Order of two Bloch levels at K in a hexagonal lattice with space group P6₃mc

A particle in the infinite continuum has H = −∇² + V, with

V = −C₁ + C₂
C₁ = [sin x − sin y − sin(x − y)] cos z
C₂ = [sin 2x − sin 2y − sin(2x − 2y)] sin z

The coordinates are the phases bᵢ·r of the cell's reciprocal basis, so ∇² = ∂x² + ∂x∂y + ∂y² + 1.5∂z², with energies in units of ħ²b₁²/2m. Reciprocal vectors G = (h, j, l) have integer entries, and |G|² = h² + hj + j² + 1.5l².

At Bloch vectors ±k, with k = (1/3, 1/3, 0), sector A is odd under (x, y, z) → (−x, −x + y, z + π) and (−x, −y, z + π). Sector B is even under (−x, −x + y, z + π), and odd under (−y, −x, z). Bound their lowest levels, E_A and E_B, and Δ = E_B − E_A.

Bounds are rounded outwards (lower ones down, upper ones up), and each term in a sum's upper bound is rounded up. Percentages, and bounds on Δ for this V, come from the printed numbers.

Term by term V ≥ −(1×3 + 1×3) = −6, and subdividing the cell proves V ≥ v = −3.68.

Sector A has symmetrized waves of kinetic energy 1/3, 4/3, 11/6, …, of which 13 are needed.

function | kinetic energy t | mean square
f₁ = sin(2x/3 − y/3) + sin(x/3 + y/3) | 1/3 | 1
f₂ = cos(2x/3 − y/3) cos z + cos(x/3 + y/3) cos z | 11/6 | 1/2
f₃ = cos(x/3 − 2y/3) cos z | 11/6 | 1/4
f₄ = cos(4x/3 − 2y/3) cos z + cos(2x/3 + 2y/3) cos z | 17/6 | 1/2
f₅ = cos(2x/3 − 4y/3) cos z | 17/6 | 1/4
f₆ = cos(5x/3 − y/3) cos z + cos(4x/3 + y/3) cos z | 23/6 | 1/2
f₇ = cos(5x/3 − y/3) sin z + cos(4x/3 + y/3) sin z | 23/6 | 1/2
f₈ = cos(5x/3 − 4y/3) cos z + cos(x/3 + 4y/3) cos z | 23/6 | 1/2
f₉ = cos(4x/3 − 5y/3) sin z + cos(x/3 − 5y/3) sin z | 23/6 | 1/2
f₁₀ = cos(7x/3 − 5y/3) sin z + cos(2x/3 + 5y/3) sin z | 35/6 | 1/2
f₁₁ = cos(5x/3 − 7y/3) sin z + cos(2x/3 − 7y/3) sin z | 35/6 | 1/2
f₁₂ = cos(8x/3 − y/3) sin z + cos(7x/3 + y/3) sin z | 47/6 | 1/2
f₁₃ = cos(8x/3 − 7y/3) sin z + cos(x/3 + 7y/3) sin z | 47/6 | 1/2

C₁f₁ = (1/2) f₂ − f₃ + (1/2) f₄ − f₅ − (1/2) f₆ + (1/2) f₈
C₂f₁ = (1/2) f₇ − (1/2) f₉ + (1/2) f₁₀ − (1/2) f₁₁ − (1/2) f₁₂ + (1/2) f₁₃
Vf₁ = −0.5 f₂ + f₃ − 0.5 f₄ + f₅ + 0.5 f₆ + 0.5 f₇ − 0.5 f₈ − 0.5 f₉ + 0.5 f₁₀ − 0.5 f₁₁ − 0.5 f₁₂ + 0.5 f₁₃

So f₁ has energy θ = 1/3, and squared couplings (after normalization) w₂ = 0.5²/2 = 0.125, w₃ = 1²/4 = 0.25, w₄ = 0.5²/2 = 0.125, w₅ = 1²/4 = 0.25, w₆ = 0.5²/2 = 0.125, w₇ = 0.5²/2 = 0.125, w₈ = 0.5²/2 = 0.125, w₉ = 0.5²/2 = 0.125, w₁₀ = 0.5²/2 = 0.125, w₁₁ = 0.5²/2 = 0.125, w₁₂ = 0.5²/2 = 0.125 and w₁₃ = 0.5²/2 = 0.125. W = V − v is nonnegative with mean 3.68 in f₁, so Cauchy–Schwarz gives W ≥ |Wf₁⟩⟨Wf₁|/⟨f₁, Wf₁⟩ (Aronszajn). This rank-one term lifts the lowest level of −∇² + v from −251/75 to at least E, for any E between that and the next level, −176/75, at which Σ w/(t + v − E) ≤ 3.68²/(E + 251/75) − 3.68. At E = −2.35 the left side is 0.375/(151/300) + 0.375/(451/300) + 0.5/(751/300) + 0.25/(1351/300) + 0.25/(1951/300) ≤ 0.746 + 0.250 + 0.200 + 0.056 + 0.039 = 1.291 and the right is at least 9.907, so E_A ≥ −2.35. V averages 0 in f₃, so f₁ + u f₃ has energy (1/3 + 0.5 u + (11/24) u²)/(1 + 0.25 u²), and u = −0.61 gives E_A ≤ 0.19.

Sector B starts at t = 1/3, 4/3, 7/3, …, of which five are needed.

function | t | mean square
g₁ = sin(2x/3 − y/3) − sin(x/3 − 2y/3) − sin(x/3 + y/3) | 1/3 | 3/2
g₂ = [cos(5x/3 − 4y/3) − cos(5x/3 − y/3) − cos(4x/3 − 5y/3) + cos(4x/3 + y/3) + cos(x/3 − 5y/3) − cos(x/3 + 4y/3)] cos z | 23/6 | 3/2
g₃ = [cos(5x/3 − 4y/3) − cos(5x/3 − y/3) − cos(4x/3 − 5y/3) + cos(4x/3 + y/3) + cos(x/3 − 5y/3) − cos(x/3 + 4y/3)] sin z | 23/6 | 3/2
g₄ = [cos(7x/3 − 5y/3) − cos(7x/3 − 2y/3) − cos(5x/3 − 7y/3) + cos(5x/3 + 2y/3) + cos(2x/3 − 7y/3) − cos(2x/3 + 5y/3)] sin z | 35/6 | 3/2
g₅ = [cos(8x/3 − 7y/3) − cos(8x/3 − y/3) − cos(7x/3 − 8y/3) + cos(7x/3 + y/3) + cos(x/3 − 8y/3) − cos(x/3 + 7y/3)] sin z | 47/6 | 3/2

C₁g₁ = (1/2) g₂
C₂g₁ = (1/2) g₃ − (1/2) g₄ + (1/2) g₅
Vg₁ = −0.5 g₂ + 0.5 g₃ − 0.5 g₄ + 0.5 g₅

Here θ = 1/3, and w₂ = 0.5² = 0.25, w₃ = 0.5² = 0.25, w₄ = 0.5² = 0.25 and w₅ = 0.5² = 0.25. Now W has mean 3.68, and E = −2.35 lies between −251/75 and −176/75. The sum is 0.5/(751/300) + 0.25/(1351/300) + 0.25/(1951/300) ≤ 0.200 + 0.056 + 0.039 = 0.295, against 3.68²/(299/300) − 3.68 ≥ 9.907, so E_B ≥ −2.35. V averages 0 in g₂, so g₁ + u g₂ has energy (1/3 − u + (23/6) u²)/(1 + u²), and u = 0.14 gives E_B ≤ 0.27.

So far −2.54 ≤ Δ ≤ 2.62, which leaves the order open. Now let P project on a sector's n functions of least kinetic energy, listed above or not. Ritz's upper bound ignores the rest. Schur's lower bound keeps the couplings to them, but lowers V to −3.68 among them. Aronszajn's lowers W = V + 3.68 ≥ 0 to WP(PWP)⁻¹PW, and also bounds the second level, which Temple's inequality needs.

sector | n | Ritz (upper) | Schur | Aronszajn | Temple | (upper − best lower)/splitting | time
A | 1 | 0.34 | −2.35 | −2.35 | no bound | 677% | 4 ms
A | 6 | 0.08 | −1.51 | −1.38 | no bound | 367% | 5 ms
A | 19 | −0.18 | −0.43 | −0.39 | −1.39 | 53% | 8 ms
A | 46 | −0.272 | −0.312 | −0.308 | −0.537 | 9.1% | 14 ms
A | 102 | −0.2950 | −0.2981 | −0.2979 | −0.3349 | 0.73% | 41 ms
A | 221 | −0.297330 | −0.297391 | −0.297390 | −0.298768 | 0.015% | 0.2 s
B | 1 | 0.34 | −2.35 | −2.35 | no bound | 677% | 4 ms
B | 3 | 0.34 | −0.64 | −0.48 | no bound | 206% | 4 ms
B | 7 | 0.19 | −0.01 | 0.00 | −0.50 | 48% | 5 ms
B | 16 | 0.1059 | 0.0972 | 0.0977 | 0.0442 | 2.1% | 6 ms
B | 37 | 0.1013 | 0.0999 | 0.0999 | 0.0847 | 0.35% | 10 ms
B | 83 | 0.100235 | 0.100213 | 0.100213 | 0.099764 | 0.0055% | 21 ms
B | 184 | 0.10021647 | 0.10021638 | 0.10021638 | 0.10021344 | 2.3×10⁻⁵% | 78 ms

Hence 0.39754638 ≤ Δ ≤ 0.39760647, and A is lower. Among all the levels at this k (uncertified), E_A is shared by bands 1 and 2 and E_B is band 3.

First-order perturbation theory gives Δ = 0, missing the splitting. Second order gives 1/3 − 0.375/1.5 − 0.375/2.5 − 0.5/3.5 − 0.25/5.5 − 0.25/7.5 ≈ −0.2883 for A, which is provably too high, by about 2.3% of |Δ|. For B it gives 1/3 − 0.5/3.5 − 0.25/5.5 − 0.25/7.5 ≈ 0.1117, which is provably too high, by about 2.9% of |Δ|.

With λV in place of V, the two unrounded second-order sums predict Δ ≈ 0.4 λ².

λ | predicted | certified Δ
−1 | 0.400 | [0.397, 0.398]
0.25 | 0.0250 | [0.0250, 0.0251]
0.5 | 0.100 | [0.100, 0.101]
1 | 0.400 | [0.397, 0.398]
2 | 1.60 | [1.28, 1.29]
4 | 6.40 | [3.04, 3.10]